A Delsarte–Yudin test of an eigenspace embedding of the triangular graph T(7) as a ground state of exp(−4r²) on S¹³

N = 21 classical particles lie on the unit sphere in ℝ¹⁴, and r is the chord between two. The energy E sums exp(−4r²) over all 210 pairs, and E₀ is its minimum. The candidate is the vertices of the triangular graph T(7), which is distance-regular with intersection array {10, 4; 1, 4}, projected on the eigenspace −2 of its adjacency matrix and normalized.

Bounds are rounded outwards (lower ones down, upper ones up). Unlike other decimals, differences from a bound (also as percentages) use its printed value.

A vertex has 10, 10 others at graph distances 1, 2. The eigenvalue equation for the inner products t_i at distance i reads 10t₁ = −2, 1 + 5t₁ + 4t₂ = −2t₁, so they are −1/5, 1/10. Their squares sum to 3/2 over all vertices, which confirms the dimension 21/(3/2) = 14.

With t = x·y = 1 − r²/2, a pair has f(t) = exp(8t − 8). The zonal polynomials of S¹³ are P₁ = t, P₂ = (14t² − 1)/13, P₃ = (16t³ − 3t)/13, … Decimals are calculated from unrounded values, and then rounded.
t | partners n | f | P₂ | P₃
−1/5 | 10 | 6.7729×10⁻⁵ | −11/325 | 59/1625
1/10 | 10 | 0.00074659 | −43/650 | −71/3250
So E/N = ½ Σ n f = 0.0040716. The candidate's structure factors S_k = 1 + Σ n P_k are S₁ = 0, S₂ = 0, S₃ = 372/325, so it's a 2-design. Any configuration's S_k are sums of squares, and for h = Σ c_k P_k,
2E/N = 21c₀ − h(1) + Σ n (f − h) + Σ_(k≥1) c_k S_k.
A bound needs h ≤ f and c₁, c₂, … ≥ 0.

Interpolating f at its own −1/5, −1/5, 1/10, 1/10 gives Newton coefficients 6.7729×10⁻⁵, 0.00054183, 0.0057368, 0.022098, and h = 0.0012005 + 0.0069799 P₁ + 0.011483 P₂ + 0.017954 P₃. It proves E₀/N ≥ −0.00621, and misses the candidate by (c₃S₃)/2 ≈ 0.0103.

In an ideal 2-design, the 20 partners would have Σt = −1, Σt² = 1/2. Radau quadrature puts them at −1 and the root of 38t + 1, with weights 0.49, 19.51. The divided differences of f at −1, −1/38, −1/38 are
order 0: 1.1254×10⁻⁷, 0.00027178, 0.00027178
order 1: 0.00027901, 0.0021742
order 2: 0.0019464
Newton's products expand as
t + 1 = 1 + P₁
(t + 1)(t + 1/38) = 13/133 + (39/38) P₁ + (13/14) P₂
So h = 0.00046937 + 0.0022767 P₁ + 0.0018074 P₂. The slack f − h = (t + 1)(t + 1/38)² f⁽³⁾(ξ)/6 is nonnegative, like every derivative of f. Hence E₀/N ≥ (21c₀ − h(1))/2 ≈ (21 × 0.00046937 − 0.004553)/2, and
0.00265 ≤ E₀/N ≤ 0.00408.

These bounds differ by 0.00143, which is 35% of the upper bound. Of the slack, 40.4% comes from t = −1/5 and 59.6% from t = 1/10. The candidate is not a ground state: numerical descent reaches a verified E/N ≤ 0.00289, which is below the candidate's E/N by 0.00118, or 83% of the gap. So 0.00265 ≤ E₀/N ≤ 0.00289.

Lower degrees give 0.0022 (degree 1, contacts at −0.05).